LiHe⁴⁺ at a bond length of 0.8: a moment bootstrap for the energy, and which identities to add

An electron moves around two fixed nuclei on the z axis: A, of charge 3, at z = −0.4, and B, of charge 2, at z = 0.4. Its distances are a from A and b from B. E is the ground-state energy. In atomic units, without the constant Coulomb energy between A and B,
  H = −∇²/2 + V, with V = −3/a − 2/b.
A large variational calculation gives E ≈ −7.21842 (computed), and the continuum starts at 0. The task is to prove a lower bound without a basis set.

Use the prolate spheroidal coordinates λ = 5(a + b)/4 and μ = 5(a − b)/4, and let p = λ² − μ², so that λ ≥ 1, −1 ≤ μ ≤ 1 and V = 5μ/(2p) − 25λ/(2p). The lowest state is unique and has no nodes, so it is a function of λ and μ. With Δ = ∇²,
  |∇λ|² = 25(λ² − 1)/(4p), |∇μ|² = 25(1 − μ²)/(4p), ∇λ·∇μ = 0, Δλ = 25λ/(2p), Δμ = −25μ/(2p).

Let ψ be the lowest state, ⟨X⟩ the mean of X with weight |ψ|², and g = ∇ ln ψ. For any function f, ⟨f(H − E)⟩ = 0, which after integrating by parts reads
  ⟨f|g|²/2 + f(V − E) − Δf/4⟩ = 0.
For any vector field Y, integrating by parts gives
  ⟨Y·g + div Y/2⟩ = 0,
where div(h∇v) = ∇h·∇v + hΔv. Here Y and ∇f must stay bounded near the charges, have no jumps, and grow at most like a power, so that no boundary term is left. The bootstrap keeps a few of these identities, forgets that they come from a wave function, and allows any probability distribution of the configuration and of g that satisfies them. The bound is the lowest energy of any allowed distribution. An identity that this distribution already satisfies can't improve it alone. One that it violates may not either, if other distributions tie with it. To prove a bound, add the identities with multipliers, so that f and Y become sums. Completing the square in g gives
  ⟨f(V − E) − Δf/4 + div Y/2 − |Y|²/(2f)⟩ ≤ 0, provided that f ≥ 0.
So if the function in these brackets is nowhere negative with E₀ in place of E, then (E − E₀)⟨f⟩ ≥ 0, and E ≥ E₀. “Proved” means that this was verified rigorously for all configurations by Bernstein subdivision. Proved bounds are rounded down, and the gaps and their percentages come from the bounds and E as printed. Limits are for ε → 0⁺, and a vanishing probability can still add to a mean that is large there. The distributions are rounded, so they meet even the kept identities only to within about 3% of their terms.

Each round scans a list of 28 simple identities for single additions, taking each f with its matching Y. It also looks for groups, by adding all the identities up to some degree and, if they gain, dropping the least useful in turn. It sets aside additions that gain too little, are numerically doubtful, or would bring more than 6 new identities or 17 in all. Of the rest it keeps the one with the largest estimate of ln(old gap/new gap)/(n + 1), even if another has a better bound. Here n is the number of identities added, and the gap is to the computed E. Any other additions shown are picked afterwards, and only if their bounds are worse and don't nearly tie. The tests on the distributions also come afterwards, and play no part in the choice.

Start with (1) and (2):
  (1) f = 1: ⟨|g|²⟩/2 + 5⟨μ/p⟩/2 − 25⟨λ/p⟩/2 − E = 0.
  (2) Y = ∇λ: ⟨∇λ·g⟩ + 25⟨λ/p⟩/4 = 0.
With f = 1 and Y = 2.4∇λ, E ≥ −18 is proved, which leaves a gap of 11 to the computed E.
The allowed distribution with the lowest energy is about this one (computed), which no wave function has:
  probability 1 at λ = 1/ε + 1, μ = 0 (far away, in the midplane), with g = −2.4∇λ
  probability 4.8ε at λ = 1, μ = ε − 1 (at A), with g = −2.4∇λ

Round 1. Some of the candidate identities, tested on this distribution with E = −18:
  (3) Y = λ∇μ: ⟨λ∇μ·g⟩ − 25⟨λμ/p⟩/4 = 0.
    Here the left side is 0 + 15.0 ≈ 15.0.
  (4) f = λ: ⟨λ|g|²⟩/2 − 25⟨λ/p⟩/8 − 25⟨λ²/p⟩/2 + 5⟨λμ/p⟩/2 − E⟨λ⟩ = 0.
    Here the left side tends to +∞.
  (5) Y = λ∇λ: ⟨λ∇λ·g⟩ + 75⟨λ²/p⟩/8 − 25⟨1/p⟩/8 = 0.
    Here the left side tends to −∞.
  (6) f = λμ: ⟨λμ|g|²⟩/2 + 5⟨λμ²/p⟩/2 − 25⟨λ²μ/p⟩/2 − E⟨λμ⟩ = 0.
    Here the left side is 0 + 6.0 + 30.0 + 0 ≈ 36.0.
  (7) Y = λμ∇λ: ⟨λμ∇λ·g⟩ + 75⟨λ²μ/p⟩/8 − 25⟨μ/p⟩/8 = 0.
    Here the left side is 0 − 22.5 + 7.5 ≈ −15.0.
  (8) Y = μ∇μ: ⟨μ∇μ·g⟩ + 25⟨1/p⟩/8 − 75⟨μ²/p⟩/8 = 0.
    Here the left side is 0 + 7.5 − 22.5 ≈ −15.0.
  (9) Y = ∇μ: ⟨∇μ·g⟩ − 25⟨μ/p⟩/4 = 0.
    Here the left side is 0 + 15.0 ≈ 15.0.
Adding identities to those kept so far would give (computed):
  (3): E ≥ −13.5
  (4) and (5): E ≥ −17.0
  (6) and (7): no gain (meaning under about 1% of what is left to gain)
  (8): E ≥ −8.3
  (9): E ≥ −12.5
Keep (8). With f = 1 and Y = 1.52∇λ − 1.1μ∇μ, E ≥ −8.31 is proved, which leaves a gap of 1.1.
The allowed distribution with the lowest energy is about this one (computed), which no wave function has:
  probability 1 at λ = 1.38, μ = −0.72 (0.26 from A), with g = −1.52∇λ − 0.792∇μ

Round 2. Some of the candidate identities, tested on this distribution with E = −8.31:
  (3) as above.
    Here the left side is −2.37 + 4.48 ≈ 2.11.
  (10) f = μ: ⟨μ|g|²⟩/2 + 25⟨μ/p⟩/8 − 25⟨λμ/p⟩/2 + 5⟨μ²/p⟩/2 − E⟨μ⟩ = 0.
    Here the left side is −3.88 − 1.62 + 8.96 + 0.94 − 5.98 ≈ −1.58.
  (11) Y = μ∇λ: ⟨μ∇λ·g⟩ + 25⟨λμ/p⟩/4 = 0.
    Here the left side is 4.46 − 4.48 ≈ −0.02.
  (4) as above.
    Here the left side is 7.4 − 3.1 − 17.2 − 1.8 + 11.5 ≈ −3.2.
  (5) as above.
    Here the left side is −8.6 + 12.9 − 2.3 ≈ 2.0.
  (9) as above.
    Here the left side is −1.72 + 3.25 ≈ 1.53.
Adding identities to those kept so far would give (computed):
  (3): E ≥ −7.74
  (10) and (11): E ≥ −7.81
  (4) and (5): E ≥ −8.28
  (9): E ≥ −7.65
Keep (9). With f = 1 and Y = 1.43∇λ + (0.47 − 0.68μ)∇μ, E ≥ −7.66 is proved, which leaves a gap of 0.44.
The allowed distribution with the lowest energy is about this one (computed), which no wave function has:
  probability 0.9 at λ = 1.41, μ = −0.67 (0.30 from A), with g = −1.43∇λ − 0.926∇μ
  probability 0.1 at λ = 1.43, μ = 1 (on the axis, 0.17 from B), with g = −1.43∇λ + 0.21∇μ

Round 3. Some of the candidate identities, tested on this distribution with E = −7.66:
  (12) Y = μ²∇μ: ⟨μ²∇μ·g⟩ + 25⟨μ/p⟩/4 − 25⟨μ³/p⟩/2 = 0.
    Here the left side is −0.84 − 1.85 + 1.00 ≈ −1.69.
  (11) as above.
    Here the left side is 2.57 − 2.60 ≈ −0.03.
  (3) as above.
    Here the left side is −2.63 + 2.60 ≈ −0.03.
Adding identities to those kept so far would give (computed):
  (12): E ≥ −7.36
  (11): no gain
  (3): no gain
Keep (12). With f = 1 and Y = 1.39∇λ + (0.557 − 0.715μ − 0.22μ²)∇μ, E ≥ −7.365 is proved, which leaves a gap of 0.15.
The allowed distribution with the lowest energy is about this one (computed), which no wave function has:
  probability 0.6 at λ = 1.42, μ = −0.58 (0.34 from A), with g = −1.39∇λ − 0.898∇μ
  probability 0.28 at λ = 1.42, μ = 0.6 (0.33 from B), with g = −1.39∇λ − 0.049∇μ
  probability 0.12 at λ = 1.43, μ = −1 (on the axis, 0.17 from A), with g = −1.39∇λ − 1.05∇μ

Round 4. Some of the candidate identities, tested on this distribution with E = −7.365:
  (13) f = μ²: ⟨μ²|g|²⟩/2 − 25⟨1/p⟩/8 + 75⟨μ²/p⟩/8 − 25⟨λμ²/p⟩/2 + 5⟨μ³/p⟩/2 − E⟨μ²⟩ = 0.
    Here the left side is 2.04 − 2.00 + 2.77 − 5.27 − 0.37 + 3.11 ≈ 0.28.
  (14) f = λ²: ⟨λ²|g|²⟩/2 + 25⟨1/p⟩/8 − 75⟨λ²/p⟩/8 − 25⟨λ³/p⟩/2 + 5⟨λ²μ/p⟩/2 − E⟨λ²⟩ = 0.
    Here the left side is 9.2 + 2.0 − 12.1 − 23.0 − 1.1 + 14.9 ≈ −10.1.
  (15) Y = λμ∇μ: ⟨λμ∇μ·g⟩ + 25⟨λ/p⟩/8 − 75⟨λμ²/p⟩/8 = 0.
    Here the left side is 1.07 + 2.85 − 3.95 ≈ −0.03.
  (10) as above.
    Here the left side is −1.72 − 0.69 + 3.93 + 0.74 − 2.21 ≈ 0.05.
  (11) as above.
    Here the left side is 1.98 − 1.96 ≈ 0.02.
  (3) as above.
    Here the left side is −1.94 + 1.96 ≈ 0.02.
  (5) as above.
    Here the left side is −8.1 + 12.1 − 2.0 ≈ 2.0.
  (16) Y = μ²∇λ: ⟨μ²∇λ·g⟩ + 25⟨λμ²/p⟩/4 = 0.
    Here the left side is −2.64 + 2.63 ≈ −0.01.
Adding identities to those kept so far would give (computed):
  (15): no gain
  (10) and (11): no gain
  (3): no gain
  (5), (13) and (14): E ≥ −7.254
  (16): no gain
Keep (5), (13) and (14). Leaving one of them out would give, for example (computed):
  (13) and (14) alone: E ≥ −7.361
  (5) and (14) alone: E ≥ −7.269
With f = 1 + 0.012λ² + 0.013μ² and Y = (1.2835 + 0.115λ)∇λ + (0.5696 − 0.6975μ − 0.2μ²)∇μ, E ≥ −7.255 is proved, which leaves a gap of 0.037.
The allowed distribution with the lowest energy is about this one (computed), which no wave function has:
  probability 0.405 at λ = 1.25, μ = −0.54 (0.28 from A), with g = −1.4∇λ − 0.868∇μ
  probability 0.29 at λ = 2.41, μ = −0.49 (0.77 from A), with g = −1.45∇λ − 0.805∇μ
  probability 0.16 at λ = 1.18, μ = 0.63 (0.22 from B), with g = −1.39∇λ − 0.05∇μ
  probability 0.11 at λ = 1.36, μ = −1 (on the axis, 0.14 from A), with g = −1.39∇λ − 1.03∇μ
  probability 0.035 at λ = 2.3, μ = −1 (on the axis, 0.52 from A), with g = −1.44∇λ − 0.991∇μ

Round 5. Some of the candidate identities, tested on this distribution with E = −7.255:
  (16) as above.
    Here the left side is −2.49 + 2.60 ≈ 0.11.
  (17) f = μ³: ⟨μ³|g|²⟩/2 − 75⟨μ/p⟩/8 + 75⟨μ³/p⟩/4 − 25⟨λμ³/p⟩/2 + 5⟨μ⁴/p⟩/2 − E⟨μ³⟩ = 0.
    Here the left side is −1.26 + 2.19 − 2.88 + 2.81 + 0.48 − 1.47 ≈ −0.13.
  (4) as above.
    Here the left side is 8.1 − 2.8 − 16.3 − 0.9 + 11.8 ≈ −0.1.
  (10) as above.
    Here the left side is −2.38 − 0.73 + 4.40 + 0.77 − 2.94 ≈ −0.88.
  (11) as above.
    Here the left side is 2.88 − 2.20 ≈ 0.68.
  (18) Y = μ³∇λ: ⟨μ³∇λ·g⟩ + 25⟨λμ³/p⟩/4 = 0.
    Here the left side is 1.65 − 1.41 ≈ 0.24.
  (6) as above.
    Here the left side is −4.28 + 1.04 + 6.98 − 5.27 ≈ −1.53.
  (7) as above.
    Here the left side is 5.36 − 5.24 + 0.73 ≈ 0.85.
Adding identities to those kept so far would give (computed):
  (4): E ≥ −7.253
  (10) and (11): E ≥ −7.252
  (6) and (7): E ≥ −7.253
  (16), (17) and (18): E ≥ −7.231
Keep (16), (17) and (18). Leaving one of them out would give, for example (computed):
  (16) and (17) alone: E ≥ −7.252
  (16) and (18) alone: E ≥ −7.250
With f = 1 + 0.013λ² + 0.109μ² + 0.053μ³ and Y = (1.2711 + 0.123λ + 0.14μ² + 0.08μ³)∇λ + (0.5842 − 0.6056μ − 0.088μ²)∇μ, E ≥ −7.2318 is proved, which leaves a gap of 0.013.
The allowed distribution with the lowest energy is about this one (computed), which no wave function has:
  probability 0.297 at λ = 1.32, μ = −0.85 (0.19 from A), with g = −1.39∇λ − 0.969∇μ
  probability 0.26 at λ = 1.15, μ = −0.21 (0.38 from A), with g = −1.39∇λ − 0.693∇μ
  probability 0.21 at λ = 2.47, μ = −0.4 (0.83 from A), with g = −1.46∇λ − 0.743∇μ
  probability 0.13 at λ = 1.29, μ = 0.66 (0.25 from B), with g = −1.4∇λ − 0.13∇μ
  probability 0.094 at λ = 2.36, μ = −0.77 (0.64 from A), with g = −1.44∇λ − 0.897∇μ
  probability 0.009 at λ = 2, μ = 1 (on the axis, 0.40 from B), with g = −1.43∇λ + 0.09∇μ

Round 6. Some of the candidate identities, tested on this distribution with E = −7.2318:
  (19) Y = μ³∇μ: ⟨μ³∇μ·g⟩ + 75⟨μ²/p⟩/8 − 125⟨μ⁴/p⟩/8 = 0.
    Here the left side is 0.32 + 2.67 − 2.86 ≈ 0.13.
  (7) as above.
    Here the left side is 4.60 − 4.94 + 0.77 ≈ 0.43.
  (10) as above.
    Here the left side is −2.06 − 0.77 + 4.36 + 0.71 − 2.67 ≈ −0.43.
  (11) as above.
    Here the left side is 2.49 − 2.18 ≈ 0.31.
  (3) as above.
    Here the left side is −2.12 + 2.18 ≈ 0.06.
Adding identities to those kept so far would give (computed):
  (19): E ≥ −7.2293
  (7): no gain
  (10) and (11): E ≥ −7.2311
  (3): E ≥ −7.2309
  (11): E ≥ −7.2312
Keep (19). With f = 1 + 0.013λ² + 0.0607μ² + 0.07μ³ and Y = (1.2747 + 0.121λ + 0.07μ² + 0.102μ³)∇λ + (0.5847 − 0.6538μ − 0.0918μ² + 0.04μ³)∇μ, E ≥ −7.2297 is proved, which leaves a gap of 0.011.
One more round was tried, but did not end in a better proved bound.

With 12 identities, the gap is 0.10% of the first one, and 0.16% of the binding energy.